A Jastrow factor for the transverse-field Ising model on an infinite comb

Each site has a spin ½ with Pauli matrices X, Y, Z, and a string is a product of these. H is the sum of h over all shifts of the site numbers by multiples of 2. Enclose the ground-state energy per cell, e₀, for
  (a) h = 2Z₁Z₂ + Z₁Z₃ − 3X₁ − 4X₂
  (b) h = −2Z₁Z₂ + Z₁Z₃ − 5X₁ − 5X₂
  (c) h = −Z₁Z₂ − Z₁Z₃ − 4X₁ − 4X₂
  (d) h = −Z₁Z₂ + 2Z₁Z₃ − X₁ − 3X₂

Bounds are rounded outwards (lower ones down, upper ones up). Percentages come from the rounded numbers as printed.

(a) Call a bond broken if its ZZ term is positive, and let ψ be the product of a factor x for each broken bond. No off-diagonal element of H is positive, so the least value of Hψ/ψ is a lower bound (Barta). Flipping a spin multiplies ψ by x for each of its bonds that breaks, and by 1/x for each that heals. Divide the size of each ZZ coupling into shares for its first and second site. Then Hψ/ψ is a sum over sites of a field term, the coefficient of X times those factors, and a bond term, the shares of the broken bonds minus those of the others. Each site can be minimized separately. Take
bond | x | shares of its two sites
1–2 | 3/4 | 3/4, 5/4
1–3 | 7/8 | 1/2, 1/2
Each line names a site's bonds, up to shifts, and gives its field term plus its bond term for every pattern, in binary order with 1 for broken (00, 01, 10, 11 for two bonds):
  site 1 (1–3, 1–2, 1–3), x = (7/8, 3/4, 7/8), shares (1/2, 3/4, 1/2): −441/256 − 7/4, −9/4 − 3/4, −49/16 − 1/4, −4 + 3/4, −9/4 − 3/4, −144/49 + 1/4, −4 + 3/4, −256/49 + 7/4; least −681/196
  site 2 (1–2), x = (3/4), shares (5/4): −3 − 5/4, −16/3 + 5/4; least −17/4
So e₀ ≥ −681/196 − 17/4 = −757/98 ≥ −7.7245.

For an upper bound, take the state (unnormalized, with Z = 1 on ↑), repeated every two sites:
  3|↑↑⟩ + 4|↑↓⟩ + 4|↓↑⟩ + 3|↓↓⟩ on sites 1 and 2, with ⟨X₁⟩ = ⟨X₂⟩ = 24/25, ⟨Z₁⟩ = 0, ⟨Z₁Z₂⟩ = −7/25
A term's mean is the product of its parts' means in the blocks. This gives ⟨h⟩ = 2·(−7/25) − 3·(24/25) − 4·(24/25) = −7.28.

Hence −7.7245 ≤ e₀ ≤ −7.28, a gap of 6.1% of the trial energy's depth below the spectrum's mean (at 0). A ring of 12 sites gives −7.371 (uncertified).

(b) Take
bond | x | shares of its two sites
1–2 | 4/5 | 1, 1
1–3 | 7/8 | 1/2, 1/2
The site terms are
  site 1 (1–3, 1–2, 1–3), x = (7/8, 4/5, 7/8), shares (1/2, 1, 1/2): −49/16 − 2, −4 − 1, −1225/256, −25/4 + 1, −4 − 1, −256/49, −25/4 + 1, −400/49 + 2; least −302/49
  site 2 (1–2), x = (4/5), shares (1): −4 − 1, −25/4 + 1; least −21/4
So e₀ ≥ −302/49 − 21/4 = −2237/196 ≥ −11.4133.

For an upper bound, take the state, repeated every two sites:
  5|↑↑⟩ + 4|↑↓⟩ + 4|↓↑⟩ + 5|↓↓⟩ on sites 1 and 2, with ⟨X₁⟩ = ⟨X₂⟩ = 40/41, ⟨Z₁⟩ = 0, ⟨Z₁Z₂⟩ = 9/41
This gives ⟨h⟩ = −2·(9/41) − 5·(40/41) − 5·(40/41) = −418/41 ≤ −10.1951.

Hence −11.4133 ≤ e₀ ≤ −10.1951, a gap of 12% of the trial energy's depth below the spectrum's mean (at 0). A ring of 12 sites gives −10.250.

(c) Take
bond | x | shares of its two sites
1–2 | 7/8 | 1/2, 1/2
1–3 | 7/8 | 1/2, 1/2
The site terms are
  site 1 (1–3, 1–2, 1–3), x = (7/8, 7/8, 7/8), shares (1/2, 1/2, 1/2): −343/128 − 3/2, −7/2 − 1/2, −7/2 − 1/2, −32/7 + 1/2, −7/2 − 1/2, −32/7 + 1/2, −32/7 + 1/2, −2048/343 + 3/2; least −3067/686
  site 2 (1–2), x = (7/8), shares (1/2): −7/2 − 1/2, −32/7 + 1/2; least −57/14
So e₀ ≥ −3067/686 − 57/14 = −2930/343 ≥ −8.5423.

For an upper bound, take the state, repeated every two sites:
  7|↑↑⟩ + 6|↑↓⟩ + 6|↓↑⟩ + 7|↓↓⟩ on sites 1 and 2, with ⟨X₁⟩ = ⟨X₂⟩ = 84/85, ⟨Z₁⟩ = 0, ⟨Z₁Z₂⟩ = 13/85
This gives ⟨h⟩ = −13/85 − 4·(84/85) − 4·(84/85) = −137/17 ≤ −8.0588.

Hence −8.5423 ≤ e₀ ≤ −8.0588, a gap of 6.0% of the trial energy's depth below the spectrum's mean (at 0). A ring of 12 sites gives −8.126.

(d) Take
bond | x | shares of its two sites
1–2 | 3/4 | 0, 1
1–3 | 3/5 | 1, 1
The site terms are
  site 1 (1–3, 1–2, 1–3), x = (3/5, 3/4, 3/5), shares (1, 0, 1): −27/100 − 2, −3/4, −12/25 − 2, −4/3, −3/4, −25/12 + 2, −4/3, −100/27 + 2; least −62/25
  site 2 (1–2), x = (3/4), shares (1): −9/4 − 1, −4 + 1; least −13/4
So e₀ ≥ −62/25 − 13/4 = −5.73.

For an upper bound, take these blocks side by side, repeated every four sites:
  3|↑⟩ + 4|↓⟩ on site 2, with ⟨X₂⟩ = 24/25, ⟨Z₂⟩ = −7/25
  |↑↑⟩ + 7|↑↓⟩ + |↓↓⟩ on sites 3 and 5, with ⟨X₃⟩ = ⟨X₅⟩ = 14/51, ⟨Z₃⟩ = 49/51, ⟨Z₅⟩ = −49/51, ⟨Z₃Z₅⟩ = −47/51
  4|↑⟩ + 3|↓⟩ on site 4, with ⟨X₄⟩ = 24/25, ⟨Z₄⟩ = 7/25
The terms of h and of its shift by 2 give e₀ ≤ [−(−49/51)·(−7/25) + 2·(−49/51)·(49/51) − 14/51 − 3·(24/25) − (49/51)·(7/25) + 2·(−47/51) − 14/51 − 3·(24/25)]/2 ≤ −5.2682.

Hence −5.73 ≤ e₀ ≤ −5.2682, a gap of 8.8% of the trial energy's depth below the spectrum's mean (at 0). A ring of 12 sites gives −5.284.